A Delsarte–Yudin test of the axes through an extended cyclic code of length 18 and dimension 9 over GF(2) as a ground state of 1/r² on ℝP¹⁷

N = 256 undirected axes in ℝ¹⁸ act as classical particles. Two at an angle θ have the distance r = sin θ. The energy E sums 1/r² over all 32640 pairs, and E₀ is its minimum. The candidate is the axes through the sequences of length 17 over GF(2) that obey the linear recurrence with characteristic polynomial z⁹ + z⁶ + z⁵ + z⁴ + z³ + 1, each followed by its sum, with each symbol replaced by ±1 and the whole vector normalized.

Bounds are rounded outwards (lower ones down, upper ones up). Unlike other decimals, differences from a bound (also as percentages) use its printed value.

Words that differ in w places have the inner product 1 − (1/9)w. The code is linear, and listing it gives each word's partners as 102 at w = 6, 153 at w = 8, 153 at w = 10, 102 at w = 12, 1 at w = 18. Opposite points share an axis, so the counts at ± each inner product are added and halved.

With t = cos²θ, a pair has f(t) = 1/(1 − t). The zonal polynomials of ℝP¹⁷ are P₁ = (18t − 1)/17, P₂ = (440t² − 120t + 3)/323, P₃ = (4576t³ − 2640t² + 330t − 5)/2261, … Decimals are calculated from unrounded values, and then rounded.
t | partners n | f | P₁ | P₂ | P₃
1/81 | 153 | 81/80 | −7/153 | 10403/2119203 | −0.00058368
1/9 | 102 | 9/8 | 1/17 | −397/26163 | 3901/1648269
So E/N = ½ Σ n f = 21573/160. The candidate's structure factors S_k = 1 + Σ n P_k are S₁ = 0, S₂ = 2816/13851, S₃ = 1.1521, so it's a 1-design. Any configuration's S_k are sums of squares, and for h = Σ c_k P_k,
2E/N = 256c₀ − h(1) + Σ n (f − h) + Σ_(k≥1) c_k S_k.
A bound needs h ≤ f and c₁, c₂, … ≥ 0.

Interpolating f at its own 1/81, 1/81, 1/9, 1/9 gives Newton coefficients 81/80, 6561/6400, 59049/51200, 531441/409600, and h = 1.066177 + 1.300971 P₁ + 1.266776 P₂ + 0.6410762 P₃. It proves E₀/N ≥ 134.333, and misses the candidate by (c₂S₂ + c₃S₃)/2 ≈ 0.498.

In an ideal 2-design, the 255 partners would have Σt = 119/9, Σt² = 17/15. Radau quadrature puts them at 0 and the root of 35t − 3, with weights 100.74, 154.26. The divided differences of f at 0, 3/35, 3/35 are
order 0: 1, 35/32, 35/32
order 1: 35/32, 1225/1024
order 2: 1225/1024
Newton's products expand as
t = 1/18 + (17/18) P₁
t(t − 3/35) = 1/280 + (68/385) P₁ + (323/440) P₂
So h = 78523/73728 + (31535/25344) P₁ + (79135/90112) P₂. The slack f − h = (1225/1024)t(t − 3/35)²/(1 − t) is nonnegative on [0, 1). Hence E₀/N ≥ (256c₀ − h(1))/2 = (256 × 78523/73728 − 51/16)/2, and
134.730 ≤ E₀/N ≤ 134.832.

These bounds differ by 0.102, which is 8.7% of the 1.17 saved over random positions. Of the slack, 6.1% comes from t = 1/81, 4.9% from t = 1/9 and 89.0% from S₂.

Lower degrees give 134.47 (degree 1, contacts at 0.052).